Two-orbital bosons with pair exchange on the triangular bilayer at filling 1

Each site of the infinite triangular bilayer (one layer directly above the other) holds any number of bosons a and b, with n = n_a + n_b. A site has 6 in-plane bonds and 1 interlayer bond.
H = −Σ_in-plane K_ij − Σ_interlayer K_ij + Σ u_i, with K_ij = a_i†a_j + b_i†b_j + h.c. and u = (25/8)n(n − 1) − (5/8)(a†² + b†²)(a² + b²).
Bound e, the lowest energy per site at mean density ⟨n⟩ = 1.

Bounds are rounded outwards (lower ones down, upper ones up). Gaps come from the printed numbers.

Anderson's bound writes H as a sum of overlapping cluster Hamiltonians h, each at least its lowest level. A chemical potential handles the density: replacing u by v = u + 2.4n shifts e by 2.4. Each h conserves N = Σ n, so small N can be diagonalized (levels at or near the minimum are rounded down, to certified floors). For the tail of large N, h is bounded by a sum of one-site floors, since ±K_ij ≤ n_i + n_j, and (a†² + b†²)(a² + b²) ≤ n² gives u ≥ −(25/8)n + (5/2)n².
An in-plane bond has h = −K₁₂ + (1/7)(v₁ + v₂). On |b, b⟩, |a, b⟩, |a, a⟩, |b², 0⟩, |ab, 0⟩, |a², 0⟩ (symmetrized) it is [24/35, 0, 0, −2, 0, 0; 0, 24/35, 0, 0, −2, 0; 0, 0, 24/35, 0, 0, −2; −2, 0, 0, 1.4, 0, −5/28; 0, −2, 0, 0, 221/140, 0; 0, 0, −2, −5/28, 0, 1.4]. For N = 0…4 the lowest levels are 0, −0.657, −1.0643, −1.0636, −0.799. For whole n the floor is (5/14)n² − (309/280)n ≥ 0.7n − 123/56 on each end, so h ≥ 0.7N − 123/28, which is at least −0.8929 from N = 5 on.
An interlayer bond has the same h as an in-plane bond.
So e ≥ −2.4 + 3 × (−1.0643) + 1/2 × (−1.0643) ≥ −6.126.

Trial states bound e from above. The best Gutzwiller product of one-site states that was found has probabilities P(0), P(1), … ≈ 0.287, 0.469, 0.205, 0.036, 0.003, <0.001, … with a condensate amplitude of 0.97. From its unrounded amplitudes, on-site energy 1.6027 and hopping −6.64466 give e ≤ −5.041. Products of clusters of 2 sites, holding all the interlayer bonds, give −5.046.

In the table, a cluster's bonds first have equal weights within a class, each with its share of its ends. Then each u, n and bond gets its own weight. The chemical potential is optimized for every entry. Sectors up to the listed N (lower for a row's smaller clusters) are certified one by one, on symmetric states, which hold the lowest level by Perron–Frobenius. Gaps from the reweighted bounds to −5.046 are relative to T = 6.64, the size of the hopping energy in the cluster product.
clusters | sites | N ≤ | states in the largest sector | e ≥ (equal) | e ≥ (reweighted) | gap | seconds
bonds | 2, 2 | 18 | 670 | −6.126 | −6.126 | 16% | 0.6
pairs of adjacent bonds of one class + interlayer bonds | 3, 2 | 8 | 671 | −5.745 | −5.702 | 9.9% | 0.3
triangles + interlayer bonds | 3, 2 | 8 | 242 | −5.736 | −5.698 | 9.8% | 0.2
two triangles on one bond + interlayer bonds | 4, 2 | 10 | 5408 | −5.628 | −5.574 | 8.0% | 0.8

Once averaged over the lattice's symmetries, a state has the same ⟨n⟩, ⟨u⟩ and ⟨K⟩ throughout each class, and reweighting exploits that. The optimum of the equally weighted two triangles on one bond + interlayer bonds has these uncertified averages:
part | averages | its best share of the class's u or K
α: 2 sites of degree 2 | ⟨n⟩ = 1.00, ⟨u⟩ = 1.21 | 0.26
β: 2 sites of degree 3 | ⟨n⟩ = 1.00, ⟨u⟩ = 1.27 | 0.74
4 in-plane bonds α–β | ⟨K⟩ = 1.94 | 0.67
1 in-plane bond β–β | ⟨K⟩ = 1.94 | 0.33
γ: 2 sites of degree 1 | ⟨n⟩ = 1.00, ⟨u⟩ = 0.81 | <0.01
1 interlayer bond γ–γ | ⟨K⟩ = 1.98 | 1.00
After reweighting, ⟨u⟩ = 0.94 to 1.20 on sites, ⟨K⟩ = 1.93 on in-plane bonds and ⟨K⟩ = 2.00 on interlayer bonds. Leaving the weights of n, of u or of the bonds unoptimized gives −5.604, −5.628 or −5.577. With all weights free, also making equivalent sites agree on every P(n) up to n = 4 gives −5.569. Thus −5.569 ≤ e ≤ −5.046.

With the hopping scaled by s, using reweighted two triangles on one bond + interlayer bonds:
s | e ≥ | Gutzwiller e ≤
1/4 | −0.759 | −0.437
1/2 | −2.262 | −1.826
3/4 | −3.893 | −3.400
5/4 | −7.277 | −6.716
3/2 | −8.994 | −8.410
2 | −12.448 | −11.832
As e is concave in s, the true hopping energy at s = 1 is at least (−12.448 + 5.046)/1 = −7.402 and at most (−5.046 + 0.759)/0.75 = −5.716.